Ground-state bootstrap of coupled anharmonic modes

On the whole of ℝ², with ħ = 1, H = ½(p_x² + p_y²) + V and
  V = −x² + x⁴ − y² + y⁴ − 0.1xy² − 0.25y³.
Bound the ground energy E₀ on both sides.

Bounds, including derived ones, are rounded outwards (lower ones down, upper ones up). Widths, growth factors and percentages come from the printed numbers, and keep two significant digits.

The partial derivatives of V are
  V_x = 4x³ − 0.1y² − 2x
  V_y = 4y³ − 0.2xy − 0.75y² − 2y
Stationarity, ⟨[H, O]⟩ = 0, gives
  O = xp_x: ⟨p_x²⟩ = 4⟨x⁴⟩ − 0.1⟨xy²⟩ − 2⟨x²⟩
  O = yp_y: ⟨p_y²⟩ = 4⟨y⁴⟩ − 0.2⟨xy²⟩ − 0.75⟨y³⟩ − 2⟨y²⟩
  O = p_x: 4⟨x³⟩ − 0.1⟨y²⟩ − 2⟨x⟩ = 0
  O = p_y: 4⟨y³⟩ − 0.2⟨xy⟩ − 0.75⟨y²⟩ − 2⟨y⟩ = 0
So E₀ = ⟨ε⟩, with ε = 3x⁴ + 3y⁴ − 0.25xy² − 0.625y³ − 2x² − 2y².

Every state has ⟨O†O⟩ ≥ 0, and the ground state also has ⟨O†[H, O]⟩ ≥ 0, as O cannot lower its energy. For O = ∂_x + W, with a polynomial W, these are ⟨P⟩ ≥ 0 and ⟨N⟩ ≥ 0, where
  P = xV_x + W² − W_x, N = ½V_xx − 2WV_x + 0.5|∇W|², and likewise in the other variables.

From below:
  O = ∂_x + 0.8x + 0.1x² − 0.1y²: P₁ = 4.01x⁴ − 0.02x²y² + 0.01y⁴ + 0.16x³ − 0.26xy² − 1.36x² − 0.2x − 0.8
  O = ∂_y − 0.1 + 0.7y + 0.1y²: P₂ = 4.01y⁴ − 0.2xy² − 0.61y³ − 1.53y² − 0.34y − 0.69
  ε − 0.5P₁ − 0.5P₂ = 0.995x⁴ + 0.01x²y² + 0.99y⁴ − 0.08x³ − 0.02xy² − 0.32y³ − 1.32x² − 1.235y² + 0.1x + 0.17y + 0.745
This equals −0.17 + vᵀGv, where the positive pivots of G's Gaussian elimination show that it is a sum of squares:
  v = (y², x², y, x, 1), G = [0.99, 0.005, −0.16, −0.01, −0.64; 0.005, 0.995, 0, −0.04, −0.67; −0.16, 0, 0.045, 0, 0.085; −0.01, −0.04, 0, 0.02, 0.05; −0.64, −0.67, 0.085, 0.05, 0.915], pivots ≈ 0.99, 0.99, 0.019, 0.018, 0.025
Hence E₀ ≥ −0.17.

From above:
  O = ∂_x + 3x: N₃ = −24x⁴ + 0.6xy² + 18x² + 3.5
  O = ∂_y + 2.8y: N₄ = −22.4y⁴ + 1.12xy² + 4.2y³ + 17.2y² − 0.1x − 0.75y + 2.92
  −ε − 0.14N₃ − 0.15N₄ − 0.01V_x − 0.06V_y = 0.36x⁴ + 0.36y⁴ − 0.04x³ − 0.002xy² − 0.245y³ − 0.52x² + 0.012xy − 0.534y² + 0.035x + 0.2325y − 0.928
This equals −1.4 + vᵀGv:
  v = (y², x², y, x, 1), G = [0.36, 0, −0.1225, −0.001, −0.3; 0, 0.36, 0, −0.02, −0.264; −0.1225, 0, 0.066, 0.006, 0.11625; −0.001, −0.02, 0.006, 0.008, 0.0175; −0.3, −0.264, 0.11625, 0.0175, 0.472], pivots ≈ 0.36, 0.36, 0.024, 0.0056, 0.020
Hence E₀ ≤ 1.4.

Give weight 1 to x and y and weight 2 to each momentum. Both conditions, for all O up to a total weight, and stationarity, for products of two such O, form a semidefinite program in the moments. Its least and greatest ⟨H⟩ bound E₀, and its duals are checked exactly. The width between the bounds is relative to the zero-point energy, E₀ − min V ≈ 1.31.

constraints | free moments | lower | upper | width | seconds
⟨V⟩ with position moments only | 14 | −0.6566 | none | — | 0.02
weight 2, without ⟨O†[H, O]⟩ ≥ 0 | 11 | −0.10 | none | — | 0.02
weight 2 (8 operators) | 17 | −0.10 | 1.32 | 1.1 | 0.04
weight 3 (16 operators) | 35 | 0.641 | 0.83 | 0.14 | 0.1
weight 4 (30 operators) | 52 | 0.65727 | 0.6639 | 0.0051 | 0.4
weight 5 (50 operators) | 85 | 0.65737759 | 0.657404 | 2.0×10⁻⁵ | 2
weight 6 (80 operators) | 115 | 0.65737811 | 0.65737838 | 2.1×10⁻⁷ | 11

Trial states give E₀ ≤ 0.65759 (Hartree product) and E₀ ≤ 0.65737813 (44 oscillator states a variable). The bootstrap's upper bound passes the first at weight 5.

With constraints left out at weight 4, each bound's distance from the opposite end of the best interval, [0.65737811, 0.65737813], grows by the factor in brackets:

restriction | lower | upper
momenta appear in no product | 0.632 (×230) | 1.32 (×100)
no product of two momenta | 0.6563 (×10) | 0.6643 (×1.1)
⟨O†O⟩ only to weight 3 | 0.641 (×150) | 0.757 (×15)
no O of weight 4 acts on x | 0.6495 (×73) | 0.743 (×13)
no O of weight 4 acts on y | 0.6489 (×78) | 0.745 (×13)

The same constraints bound other means. The further columns are uncertified.

mean of | certified at weight 4 | a loose optimum at weight 2, without ⟨O†[H, O]⟩ ≥ 0 | Hartree product state
x | [0.0214, 0.0270] | 0.011 | 0.024
y | [0.1377, 0.1435] | 0.085 | 0.14
x² | [0.3782, 0.3839] | 0.65 | 0.38
y² | [0.3986, 0.4044] | 0.66 | 0.40
xy | [0.0033, 0.0086] | 0.010 | 0.0034
x⁴ | [0.3658, 0.3694] | 0.42 | 0.37
p_x² | [0.7056, 0.7097] | 0.39 | 0.71

The covariance of x and y is in [−0.0006, 0.0057], which leaves its sign open. A Gaussian with variances 0.34 and 0.34, centred at (0.02, 0.12), gives E₀ ≤ 0.7328, above the best upper bound by 5.8% of the zero-point energy. The harmonic approximation min V + ½Σω, with min V ≈ −0.657 and ω ≈ 2.06, 2.23, gives 1.488, which is provably too high.